Temple and Lehmann bounds for the Cornell potential for strangeonium in the s wave

In the continuum in three dimensions, H = −2∇² + V(r), in GeV and GeV⁻¹, for two quarks of mass 0.5, with V(r) = −0.6/r + 0.15r. Bound the lowest level E with ℓ = 0, using N-term polynomials in r times r e^(−0.4r) or in r² times r e^(−0.06r²) as reduced radial functions. Errors are relative to the kinetic energy.

Bounds are rounded outwards (lower ones down, upper ones up), and Temple's parameter ρ is rounded down. Errors and the gap come from the printed numbers.

Temple's bound, E ≥ ⟨H⟩ − σ²/(ρ − ⟨H⟩) with σ² = ⟨H²⟩ − ⟨H⟩², follows from (H − E)(H − ρ) ≥ 0. It needs a ρ above ⟨H⟩ and no higher than the rest of this sector's spectrum. Interval arithmetic shows V ≥ 1.6923 − 0.0072/sinh²(0.15r) − 1.866672 sech²(0.15r). That Pöschl–Teller potential, a constant plus 2[α²s(s − 1)/sinh²(αr) − α²b(b + 1) sech²(αr)] with α = 0.15, s = 0.8 and b = 5.96, adds 2[−α²(b − s − 2n)²] to that constant for n nodes. It therefore has its second level at 1.6923 + 2[−(0.15·3.16)²] ≈ 1.2429, so take ρ = 1.24. For reference, node counting gives 0.60208667 < E < 0.60208668, with a kinetic energy near 0.367. The tables give the N-term Ritz upper bound, that state's variance and Temple bound, and Lehmann's lower bound. Brackets give errors from the middle of the node count's interval.

For u = r e^(−0.4r), Hu/u = 1/r − 0.32 + 0.15r. ⟨1/r⟩ = 2/5 = 0.4 and ⟨r⟩ = 15/4 = 3.75, so ⟨H⟩ ≈ 0.642500. The square is 1/r² − 0.64/r + 0.4024 − 0.096r + 0.0225r², so ⟨H²⟩ ≈ 0.3200 − 0.2560 + 0.4024 − 0.3600 + 0.4219 ≈ 0.5283 and σ² ≈ 0.1155. Temple subtracts 0.1155/0.5975 ≈ 0.1933.
With u normalized and ru added, the matrices of 1, H and H² are S ≈ [[1, 3.75], [3.75, 18.75]], H ≈ [[0.6425, 2.6125], [2.6125, 17.3281]] and G ≈ [[0.528275, 1.76572], [1.76572, 20.4504]]. From the unrounded entries, Ritz's equation is λ² − 2.08667λ + 0.919075 ≈ 0. Lehmann's bound, the best Temple bound in the span, is the root below ρ of det(G − ρH − λ(H − ρS)), here λ² − 6.19290λ + 3.08898 ≈ 0.
N | Ritz | its σ² | its Temple bound | Lehmann
1 | 0.643 (11%) | 0.1155 | 0.449 (42%) | 0.449 (42%)
2 | 0.632 (8.2%) | 0.1861 | 0.325 (76%) | 0.547 (15%)
3 | 0.615 (3.5%) | 0.0483 | 0.537 (18%) | 0.5956 (1.8%)
4 | 0.603502 (0.39%) | 0.003439 | 0.5980 (1.1%) | 0.6003 (0.49%)
6 | 0.60242 (0.091%) | 0.00489 | 0.5947 (2.0%) | 0.6010 (0.30%)
8 | 0.602101 (0.0039%) | 0.0000544 | 0.602015 (0.020%) | 0.602031 (0.015%)
At N = 8 (60 ms), the Ritz state's innermost 1% of probability carries 6% of σ², and its outermost 1% carries 75%. The node count's ρ = 1.301 would take Lehmann's bound to 0.6020836 (0.00084%).

For u = r e^(−0.06r²), Hu/u = −0.6/r + 0.72 + 0.15r − 0.0288r². ⟨1/r⟩ = 0.4√3/√π ≈ 0.390882, ⟨r⟩ = 10√3/(3√π) ≈ 3.25735 and ⟨r²⟩ = 25/2 = 12.5, so ⟨H⟩ ≈ 0.614073. The square is 0.36/r² − 0.864/r + 0.3384 + 0.25056r − 0.018972r² − 0.00864r³ + 0.00082944r⁴, so ⟨H²⟩ ≈ 0.0864000 − 0.3377221 + 0.3384000 + 0.8161616 − 0.2371500 − 0.4690584 + 0.2160000 ≈ 0.413031 and σ² ≈ 0.035945. Temple subtracts 0.035945/0.62593 ≈ 0.05743.
Adding r²u gives S ≈ [[1, 12.5], [12.5, 260.417]], H ≈ [[0.614073, 7.68897], [7.68897, 239.761]] and G ≈ [[0.413031, 5.02379], [5.02379, 266.859]]. From the unrounded entries, Ritz's equation is λ² − 1.99154λ + 0.845861 ≈ 0. Lehmann's is λ² − 2.50306λ + 1.08641 ≈ 0.
N | Ritz | its σ² | its Temple bound | Lehmann
1 | 0.6141 (3.3%) | 0.0359 | 0.556 (13%) | 0.556 (13%)
2 | 0.6141 (3.3%) | 0.0360 | 0.556 (13%) | 0.558 (12%)
3 | 0.60578 (1.0%) | 0.02523 | 0.565 (10%) | 0.576 (7.1%)
4 | 0.6050 (0.79%) | 0.0236 | 0.567 (9.6%) | 0.576 (7.1%)
6 | 0.6035 (0.39%) | 0.0194 | 0.573 (7.9%) | 0.581 (5.7%)
8 | 0.60298 (0.24%) | 0.0170 | 0.576 (7.1%) | 0.583 (5.2%)
At N = 8 (60 ms), the Ritz state's innermost 1% of probability carries 81% of σ², and its outermost 1% carries 2%.

With ρ = 1.24, the tables give at best 0.602031 ≤ E ≤ 0.602101, a gap of 0.019%.